Bounds on the lowest ²B₂ and ⁴B₂ levels of three electrons on charges 3/2, 3/2 and 1 (equilateral triangle, R = 2.5 bohr)

Three electrons move in the continuum around fixed point charges: X(1), X(2) and X(3) form an equilateral triangle of side R, where R = 2.5. In atomic units Ĥ = h₁ + h₂ + h₃ + 1/r₁₂ + 1/r₁₃ + 1/r₂₃, with h = −∇²/2 − (3/2)/r_X(1) − (3/2)/r_X(2) − 1/r_X(3). Energies omit the Coulomb energy among the centres, 2·(3/2)/2.5 + (9/4)/2.5 = 2.1. The point group is C2v, with X(1) at (0, 1.25, −0.54), X(2) at (0, −1.25, −0.54) and X(3) at (0, 0, 1.62). In each of the sectors ²B₂ (transforming like y) and ⁴B₂, the levels are E₀ ≤ E₁ ≤ …, with each multiplet counted once. Enclose E₀.

Bounds are rounded outwards (lower ones and ρ down, upper ones up). Percentage gaps come from the printed numbers.

The simplest bound unites the centres. With the hydrogen-like g_A = −∇²/2 − 4/r_A, h = (3/8)g_X(1) + (3/8)g_X(2) + (1/4)g_X(3), so dropping the repulsion and filling each g's shells gives at least −18 for doublets (1s² 2s) and −12 for quartets (1s 2s 2p). The states of h below −0.407 are counted by the eigenvalues above 1 of its Birman–Schwinger kernel. Expanding that in 1518 Sturmians, with a bound on the rest, shows that eigenvalue number 29 is at most 0.969, so there are only 28: 12×a₁ + 7×b₂ + 6×b₁ + 3×a₂. Gaussian orbitals |i⟩ approximate those, and 2×b₁ + 3×a₁ + 2×b₂ + a₂ more allow for correlation. Bounds on their residuals prove h ≥ Σ eᵢ|i⟩⟨i| − 0.407(1 − P), where P projects on all 36. These are the main ones used below, with their radius about the centre of charge, their mean inverse distance from each kind of centre (which shows where they sit) and their e:

orbital | √⟨r²⟩ | ⟨1/r_X(1)⟩ | ⟨1/r_X(3)⟩ | e
1a₁ | 1.53 | 0.91 | 0.48 | −2.2873
1b₂ | 1.74 | 1.02 | 0.40 | −1.9693
2a₁ | 2.00 | 0.49 | 1.08 | −1.5721
1b₁ | 2.34 | 0.46 | 0.41 | −1.1856
3a₁ | 2.6 | 0.52 | 0.36 | −0.9854
4a₁ | 3.2 | 0.41 | 0.35 | −0.9745
2b₂ | 2.9 | 0.41 | 0.46 | −0.9239
5a₁ | 3.1 | 0.38 | 0.44 | −0.8163
1a₂ | 3.2 | 0.39 | 0.32 | −0.8146
3b₂ | 3.9 | 0.38 | 0.25 | −0.7864

Without repulsion a configuration has its bare energy, the sum of its e. Bazley's projection restores part of the repulsion: by Cauchy–Schwarz, 1/r₁₂ is at least the operator that is (Q r₁₂ Q)⁻¹ on a set Q of orbital pairs and 0 elsewhere. One use of it is to split Ĥ into pairs, as half the sum of hᵢ + hⱼ + 2/rᵢⱼ. Each term is then above −3.464 (³B₂) as a triplet and −3.554 (¹A₁) as a singlet. That gives (3/4)(−3.464 − 3.554) ≥ −5.264 for doublets, which have on average 3/2 pairs of each kind, and (3/2)(−3.464) ≥ −5.196 for quartets, whose three pairs are all triplets. With the three projected repulsions kept together, a state with an electron outside P is only known to lie above the other two electrons' bound plus that electron's −0.407. That is a ceiling on the bounds, at −4.010 − 0.407 = −4.417 for doublets and −3.851 − 0.407 = −4.258 for quartets. With all pairs in Q, the sectors with the lowest bounds are:

sector | lowest configuration | bare | configurations | E₀ ≥
²B₂ | (1a₁)² 1b₂ | −2.2873 − 2.2873 − 1.9693 = −6.5439 | 3945 | −4.975
²A₁ | 1a₁ (1b₂)² | −2.2873 − 1.9693 − 1.9693 = −6.2259 | 4111 | −4.794
²B₁ | (1a₁)² 1b₁ | −2.2873 − 2.2873 − 1.1856 = −5.7602 | 3824 | −4.433
²A₂ | 1a₁ 1b₂ 1b₁ | −2.2873 − 1.9693 − 1.1856 = −5.4422 | 3660 | ceiling
⁴B₂ | 1a₁ 1b₂ 2a₁ | −2.2873 − 1.9693 − 1.5721 = −5.8287 | 1815 | −4.653
⁴A₂ | 1a₁ 1b₂ 1b₁ | −2.2873 − 1.9693 − 1.1856 = −5.4422 | 1760 | −4.288
⁴A₁ | 1a₁ 1b₂ 2b₂ | −2.2873 − 1.9693 − 0.9239 = −5.1805 | 1793 | ceiling
⁴B₁ | 1a₁ 1b₂ 1a₂ | −2.2873 − 1.9693 − 0.8146 = −5.0712 | 1772 | ceiling

The next bare energies in ²B₂ are 1a₁ 1b₂ 2a₁ at −5.8287, (1a₁)² 2b₂ at −5.4985 and (1a₁)² 3b₂ at −5.3610. The next bare energies in ⁴B₂ are 1a₁ 1b₂ 3a₁ at −5.2420, 1a₁ 1b₂ 4a₁ at −5.2311 and 1a₁ 1b₂ 5a₁ at −5.0729. With Q limited to pairs of the lowest orbitals (36 s in all), the ceiling and the first two levels' bounds are:

orbitals | ²B₂ ceiling | E₀ ≥ | E₁ ≥ | ⁴B₂ ceiling | E₀ ≥ | E₁ ≥
2 | −4.452 | −5.448 | −5.135 | −4.283 | −5.448 | −4.862
3 | −4.448 | −5.056 | −4.965 | −4.283 | −4.862 | −4.851
4 | −4.447 | −5.054 | −4.964 | −4.283 | −4.862 | −4.851
6 | −4.435 | −5.034 | −4.952 | −4.273 | −4.695 | −4.682
9 | −4.435 | −5.028 | −4.814 | −4.271 | −4.686 | −4.578
13 | −4.433 | −5.020 | −4.586 | −4.269 | −4.678 | −4.431
28 | −4.429 | −5.011 | −4.576 | −4.266 | −4.670 | ceiling
32 | −4.421 | −4.994 | −4.562 | −4.261 | −4.659 | ceiling
36 | −4.417 | −4.975 | −4.551 | −4.258 | −4.653 | ceiling

For a normalized ψ of K symmetrized correlated Gaussians, λ = ⟨Ĥ⟩ is an upper bound and r = (Ĥ − λ)ψ is the residual. If λ < ρ ≤ E₁, then (Ĥ − E₀)(Ĥ − ρ) ≥ 0, which gives Temple's E₀ ≥ λ − ‖r‖²/(ρ − λ). Even with half its kinetic energy, h is certified to stay above −3.6. So with T the electrons' kinetic energy and any s > 0, Ĥ + c ≥ (T + s)/2 for c = 10.8 + s/2. Dividing the product by Ĥ + c discounts the residual's short wavelengths, and gives the weighted bound E₀ ≥ λ − μ(ρ + c)/(ρ − λ) for a certified μ ≥ 2⟨r|(T + s)⁻¹|r⟩. Both norms are rounded up far enough to cover the rounding of λ.

²B₂ has ρ = −4.551, s = 2 and c = 11.8:

K | λ | ‖r‖² | μ | Temple's bound | weighted bound | seconds
2 | −4.761 | 3.20 | 0.218 | −20.0 | −12.287 | 0.2
4 | −4.846 | 3.00 | 0.136 | −15.1 | −8.188 | 0.4
8 | −4.886 | 2.02 | 0.0652 | −10.92 | −6.297 | 0.9
16 | −4.913 | 1.67 | 0.0303 | −9.53 | −5.520 | 2.1
32 | −4.924 | 0.945 | 0.0109 | −7.46 | −5.136 | 6.4
64 | −4.9288 | 0.560 | 0.00324 | −6.42 | −4.9910 | 23
128 | −4.9299 | 0.311 | 0.000840 | −5.751 | −4.9460 | 89

In the last row ρ − λ = 0.3789, so the weighted bound subtracts 0.000840·7.249/0.3789 ≤ 0.0161.

⁴B₂ has ρ = −4.258, s = 2 and c = 11.8:

K | λ | ‖r‖² | μ | Temple's bound | weighted bound | seconds
2 | −4.503 | 3.32 | 0.182 | −18.1 | −10.106 | 0.2
4 | −4.585 | 2.28 | 0.0720 | −11.56 | −6.246 | 0.4
8 | −4.613 | 1.76 | 0.0373 | −9.58 | −5.406 | 1
16 | −4.627 | 1.24 | 0.0154 | −7.99 | −4.942 | 2.4
32 | −4.6340 | 0.700 | 0.00453 | −6.50 | −4.7249 | 6.6
64 | −4.6357 | 0.383 | 0.00112 | −5.65 | −4.6581 | 25
128 | −4.63615 | 0.182 | 0.000271 | −5.118 | −4.64156 | 90

In the last row ρ − λ = 0.37815, so the weighted bound subtracts 0.000271·7.542/0.37815 ≤ 0.00541.

Here are the lower bounds together. In brackets is each one's gap to the best upper bound, relative to the ionization energy (the ion's ground energy, from a separate trial function, less this level's upper bound: −3.995 + 4.929 = 0.934 for ²B₂) and the mean electron repulsion (1.127 for ⁴B₂).

method | ²B₂ | ⁴B₂
united centres | −18 (1399%) | −12 (653%)
bare | −6.5439 (173%) | −5.8287 (106%)
pairs | −5.264 (36%) | −5.196 (50%)
Bazley, 36 orbitals | −4.975 (4.8%) | −4.653 (1.5%)
Temple | −5.751 (88%) | −5.118 (43%)
weighted | −4.9460 (1.7%) | −4.64156 (0.48%)
E₀ ∈ | [−4.9460, −4.9299] | [−4.64156, −4.63615]

⁴B₂ − ²B₂ is in [0.28834, 0.30985], and the first row whose bound on ⁴B₂ proves that order is "Bazley, 36 orbitals". Adding 2.1 for the centres puts ²B₂ below −2.829, at least 0.079 below separated centres with one 1s electron on a charge 3/2, one 1s electron on another charge 3/2 and one 1s electron on a charge 1 (−9/8 − 9/8 − 1/2 = −2.75), which is not the only way to break up. Adding 2.1 for the centres puts ⁴B₂ above −2.542, at least 0.208 above separated centres with one 1s electron on a charge 3/2, one 1s electron on another charge 3/2 and one 1s electron on a charge 1. The lowest doublet is ²B₂, as the same methods give ²A₁ ≥ −4.794, ²B₁ ≥ −4.433 and at least −4.417 in every other sector. The lowest quartet is ⁴B₂, as the same methods give ⁴A₂ ≥ −4.288 and at least −4.258 in every other sector. The last trial functions have these means, which are not bounds (Σ runs over the electrons or their pairs, and equivalent centres are averaged):

state | kinetic energy | r₁₂ | Σ1/rᵢⱼ | Σ1/r_X(1) | Σ1/r_X(3)
²B₂ | 2.731 | 2.59 | 1.420 | 2.526 | 1.502
⁴B₂ | 3.127 | 2.96 | 1.127 | 2.332 | 1.894